Energy bounds for the spin-1 transverse-field Ising chain with bonds from the substitution A → AAAB, B → AA

An infinite chain has spins Sₙ of length 1 (ħ = 1). A bond of type A adds −SˣₙSˣₙ₊₁ to H, and one of type B adds −0.25 SˣₙSˣₙ₊₁. Each site adds −Sᶻₙ. The letters are those of the infinite word that A → AAAB, B → AA generates. Bound the ground-state energy per site, e.

Bounds are rounded outwards (lower ones down, upper ones up). Gaps come from the printed bounds.

The word begins AAABAAABAAABAAAAABAAABAA. The letter counts transform by [[3, 2], [1, 0]], with leading eigenvalue (3 + √17)/2, so A and B have frequencies (−1 + √17)/4 and (5 − √17)/4. Counting longer words in the substituted ones gives theirs likewise. Share each term equally among the windows of three spins that hold it. H is the sum of the windows' operators, so e is at least the mean of their lowest levels.

bonds | frequency | operator | lowest level
AA | (−3 + √17)/2 | −0.5 Sˣ₁Sˣ₂ − 0.5 Sˣ₂Sˣ₃ − (1/3) Sᶻ₁ − (1/3) Sᶻ₂ − (1/3) Sᶻ₃ | −1.2896
AB | (5 − √17)/4 | −0.5 Sˣ₁Sˣ₂ − 0.125 Sˣ₂Sˣ₃ − (1/3) Sᶻ₁ − (1/3) Sᶻ₂ − (1/3) Sᶻ₃ | −1.1207
BA | (5 − √17)/4 | −0.125 Sˣ₁Sˣ₂ − 0.5 Sˣ₂Sˣ₃ − (1/3) Sᶻ₁ − (1/3) Sᶻ₂ − (1/3) Sᶻ₃ | −1.1207

So e ≥ −1.2156.

On four spins equal shares give −1.2025. Shares may depend on the word, if they still add up along the chain. These optimized and rounded ones do better:

bonds | frequency | operator | lowest level
AAA | (−11 + 3√17)/4 | −0.26 Sˣ₁Sˣ₂ − 0.48 Sˣ₂Sˣ₃ − 0.26 Sˣ₃Sˣ₄ − 0.12 Sᶻ₁ − 0.38 Sᶻ₂ − 0.38 Sᶻ₃ − 0.12 Sᶻ₄ | −1.2623
AAB | (5 − √17)/4 | −0.26 Sˣ₁Sˣ₂ − 0.74 Sˣ₂Sˣ₃ − 0.13 Sˣ₃Sˣ₄ − 0.12 Sᶻ₁ − 0.5 Sᶻ₂ − 0.84 Sᶻ₃ − 0.04 Sᶻ₄ | −1.6939
ABA | (5 − √17)/4 | 0 | 0
BAA | (5 − √17)/4 | −0.12 Sˣ₁Sˣ₂ − 0.74 Sˣ₂Sˣ₃ − 0.26 Sˣ₃Sˣ₄ − 0.04 Sᶻ₁ − 0.84 Sᶻ₂ − 0.5 Sᶻ₃ − 0.12 Sᶻ₄ | −1.6901

So e ≥ −1.1740.

From above, cut the chain into blocks in symmetrized ground states, so that cut bonds average to zero. For example, open blocks have ground energies −2.136 for A, −2.008 for B, −4.538 for AAA, −4.336 for AAB and −4.288 for ABA. Optimized cuts give e ≤ −1.067 for blocks of up to 2 spins, −1.126 for 4, −1.146 for 6, −1.149 for 8 and −1.151 for 10. With up to six, the main blocks are AAA (63% of the spins) and AAAAA (37%). After 5 substitutions A and B become blocks of 634 and 356 spins that tile the chain with the frequencies of A and B. On them, matrix-product states of bond dimension 16 have energies of at most −733.51 and −411.53, so the mean energy over the mean length gives e ≤ −1.156.

In the optimized lower bounds below, each window may pass to the next any operator on their common spins, which can beat the shares printed above. A gap is the distance to −1.156, as a fraction of |e| ≈ 1.156.

spins | words | equal shares | gap | optimized | gap | time
3 | 3 | −1.2156 | 5.2% | −1.190 | 2.9% | 0.1 s
4 | 4 | −1.2025 | 4.0% | −1.172 | 1.4% | 0.5 s

Hence −1.172 ≤ e ≤ −1.156. The lower bound comes from the optimized windows of four spins in this table, by a separate certificate that is not printed.